Three bosons in a quartic double well, in one dimension

Three bosons (ħ = m = 1) move in the continuum on the whole line, in the potential v(x) = 0.1x⁴ − 0.4x². They have the Rydberg-dressed repulsion w(r) = 1/[1 + r⁶]. E is the lowest level, and E′ the second level.

Bounds, including those on v and orbital energies, are rounded outwards (lower ones down, upper ones up). Gaps come from the printed numbers.

Cutting the line at ±5 with Neumann conditions can only lower E, and v ≥ 52.500 outside. With one, two or three particles out there, their repulsion dropped and the rest bounded as below, the energy is at least 0.288 + 52.500 = 52.788, −0.024 + 2 × 52.500 = 104.976 or 3 × 52.500 = 157.500. So a lower bound for |x| < 5 holds on the whole line, up to 52.788.

Inside the cuts, orbitals 1 to 5 have energies of at least −0.024, 0.376, 1.256, 2.260, 3.417. Dropping w gives E ≥ −3 × 0.024 = −0.072.

A preliminary trial state gives E ≤ 1.02. Bazley's inequality w ≥ P[P(w + c)⁻¹P]⁻¹P − c holds for any projection P and shift c > 0. If P keeps the orbital products with energy under the cutoff 1.02 + 3c, all others stay at or above 1.02, and a finite matrix gives the bound. Projected singly, the pairs in the orbitals (1,1,1), even or odd under exchange, would trade means for harmonic means:
pair | number | ⟨w⟩ | 1/⟨1/(w + 0.02)⟩ − 0.02
(1,1) even | 3 | 0.479 | 0.061
First order is about −0.072 + 3 × 0.479 ≈ 1.365. The cutoff 1.08 keeps three states and gives 0.398. The best trial state's main configurations in the first eight orbitals have these uncertified weights.
orbitals | energy | in that matrix's lowest state | in the best trial state
(1,1,1) | −3 × 0.024 = −0.072 | 0.9396 | 0.7851
(1,2,2) | −0.024 + 2 × 0.376 = 0.728 | 0.0604 | 0.1353
(1,1,3) | −2 × 0.024 + 1.256 = 1.208 | left out | 0.0699
(1,3,3) | −0.024 + 2 × 1.256 = 2.488 | left out | 0.0035
(2,2,3) | 2 × 0.376 + 1.256 = 2.008 | left out | 0.0014
(2,3,4) | 0.376 + 1.256 + 2.260 = 3.892 | left out | 0.0012
(2,2,5) | 2 × 0.376 + 3.417 = 4.169 | left out | 0.0010
all others | – | under 0.0005 | 0.0026

Rayleigh–Ritz with walls at ±5 gives upper bounds, and gaps are relative to w's effect, 1.08.
c | cutoff | Neumann states | lower | upper | gap | time
0.02 | 1.08 | 3 | 0.39 | 1.18 | 73% | 20 ms
0.5 | 2.52 | 9 | 0.931 | 1.028 | 9.0% | 20 ms
1.5 | 5.52 | 26 | 1.0035 | 1.0124 | 0.82% | 20 ms
3 | 10.02 | 69 | 1.0080 | 1.0111 | 0.29% | 30 ms
7 | 22.02 | 284 | 1.01019 | 1.01060 | 0.038% | 60 ms
15 | 46.02 | 1194 | 1.010466 | 1.010493 | 0.0025% | 0.72 s
At the fixed cutoff 22.02, c = 0.35 gives 1.00611, c = 3.5 gives 1.00983, c = 7 gives 1.01019 and c = 7.7 gives only the omitted states' 22.02 − 3 × 7.7 = −1.08. Altogether 1.010466 ≤ E ≤ 1.010493.

The same method encloses the other states.
state | bound without w (inside the cuts) | main orbitals and weight | lower | upper | minus E
second level | 0.328 | (1,1,2), 62% | 1.666654 | 1.666682 | [0.656161, 0.656216]
third level | 0.728 | (1,2,2), 55% | 2.285805 | 2.285840 | [1.275312, 1.275374]

Other repulsions give:
w | E | E′ − E
0.1/[1 + r⁶] | [0.06893, 0.06895] | [0.43743, 0.43746]
0.25/[1 + r⁶] | [0.26003, 0.26005] | [0.49162, 0.49166]
0.5/[1 + r⁶] | [0.54115, 0.54119] | [0.56625, 0.56633]
1.5/[1 + r⁶] | [1.40451, 1.40465] | [0.71623, 0.71654]